Slowest relaxation of a stirred mixture of 3 species

N particles react by
A + B ⇌ A + C, k = 1 forward, 2 back
B + C ⇌ 2C, k = 1 forward, 2 back
at rates k·nn′/N, or k·n(n − 1)/N for like reactants. Bound the master equation's least nonzero decay rate Δ, over all compositions, as N → ∞.

All bounds are rounded outwards (lower ones down, upper ones up). The percentage width comes from the printed bounds.

Write dp/dt = −Hp/N. Detailed balance holds at A:B:C = 1:2:1, so H is similar to a sum of positive terms hᵢⱼ, one for each pair of particles. It conserves n(B) + n(C). Two particles: H = [[1,−2], [−1,2]] on AB,AC; H = [[1,−4], [−1,4]] on BC,CC; and H = 0 on any other pair. So a pair term has norm 5.

Upper bounds. The fractions obey a′ = 0, b′ = −ab + 2ac − bc + 2c², c′ = ab − 2ac + bc − 2c². Near an equilibrium, linear observables are eigenfunctions up to an error of order 1/√N, so each nonzero eigenvalue x of the linearized dynamics is at least Δ. Among the species present, its matrix is minus the Jacobian. For absent species it is instead minus the rate matrix of one such particle in that background, which counts as lost when a reaction leaves two of them. A search for equilibria with low x gave these examples. By composition A:B:C,
1:0:0 has [[0,0,0], [0,1,−2], [0,−1,2]], x²(x − 3) = 0, so Δ ≤ 3.
0:1:0 has [[1,0,0], [0,0,0], [0,0,1]], x(x − 1)² = 0, so Δ ≤ 1.
0:2:1 has [[0,0,0], [0,1,−2], [0,−1,2]]/3, x²(x − 1) = 0, so Δ ≤ 1.
1:12:6 has [[0,0,0], [0,7,−14], [0,−7,14]]/19, x²(19x − 21) = 0, so Δ ≤ 21/19.
1:2:1 has [[0,0,0], [0,1,−2], [0,−1,2]]/2, x²(2x − 3) = 0, so Δ ≤ 3/2.
1:4:2 has [[0,0,0], [0,3,−6], [0,−3,6]]/7, x²(7x − 9) = 0, so Δ ≤ 9/7.

Lower bounds. H² sums products of pair terms that coincide (≥ 0), share one particle (T) or are disjoint (R ≥ 0). If T + tR ≥ κH for n particles and some fixed t, averaging over the n-subsets of N particles gives T + tR(n − 3)/(N − 3) ≥ κH(N − 2)/(n − 2). For large N the left side is at most H², so Δ ≥ κ/(n − 2). For n = 3, κ is the least generalized eigenvalue away from the zero mode. On the classes of connected states on which H acts:
AAB,AAC: H = [[2,−4], [−2,4]], T = [[6,−12], [−6,12]], κ = 3
ABB,ABC,ACC: H = [[2,−2,0], [−2,4,−8], [0,−2,8]], T = [[2,−6,16], [−6,22,−64], [4,−16,48]], κ² − 7κ + 2 = 0, κ = (7 − √41)/2
BBC,BCC,CCC: H = [[2,−4,0], [−2,6,−12], [0,−2,12]], T = [[2,−12,48], [−6,38,−156], [4,−26,108]], κ² − 10κ + 1 = 0, κ = 5 − 2√6
So Δ ≥ 0.101.
For n = 4, t = 1, κ is the least generalized eigenvalue away from the zero mode. On the classes of connected states on which H acts:
AAAB,AAAC: H = [[3,−6], [−3,6]], T + R = [[18,−36], [−18,36]], κ = 6
AABB,AABC,AACC: H = [[4,−4,0], [−4,7,−12], [0,−3,12]], T + R = [[20,−32,48], [−32,78,−184], [12,−46,136]], 3κ² − 49κ + 134 = 0, κ = (49 − √793)/6
ABBB,ABBC,ABCC,ACCC: H = [[3,−2,0,0], [−3,6,−8,0], [0,−4,11,−18], [0,0,−3,18]], T + R = [[6,−12,16,0], [−18,52,−104,144], [12,−52,162,−444], [0,12,−74,300]], 3κ³ − 80κ² + 452κ − 256 = 0, κ = 0.6363
BBBC,BBCC,BCCC,CCCC: H = [[3,−4,0,0], [−3,8,−12,0], [0,−4,15,−24], [0,0,−3,24]], T + R = [[6,−24,48,0], [−18,84,−216,288], [12,−72,270,−816], [0,12,−102,528]], (κ − 10)(κ² − 25κ + 6) = 0, κ = (25 − √601)/2
So Δ ≥ 0.121.

Lower bounds on Δ as n grows. Knabe's version uses only the n-particle gap ε and the pair term's norm, and the other columns are κ/(n − 2):
n | largest matrix | gap ε of H ≥ | Knabe (ε − 5)/(n − 2) | t = 0 | t = 1 | t = 100 | seconds
3 | 3 | 3.394 | none | 0.101 | 0.101 | 0.101 | 0.03
4 | 4 | 3.82 | none | 0.101 | 0.121 | 0.196 | 0.04
5 | 5 | 4.278 | none | 0.101 | 0.141 | 0.288 | 0.04
7 | 7 | 5.292 | 0.0584 | 0.101 | 0.181 | 0.455 | 0.05
10 | 10 | 6.928 | 0.241 | 0.101 | 0.241 | 0.655 | 0.07
15 | 15 | 9.404 | 0.338 | 0.101 | 0.338 | 0.854 | 0.1
25 | 25 | 17 | 12/23 | 0.101 | 0.522 | 0.976 | 0.2

So 0.976 ≤ Δ ≤ 1, a width of 2.4% of the upper bound. A worst state (uncertified) at n = 25, t = 100 has mean composition ≈0:81:19%, against 0:67:33% for the nearest tied best equilibrium above.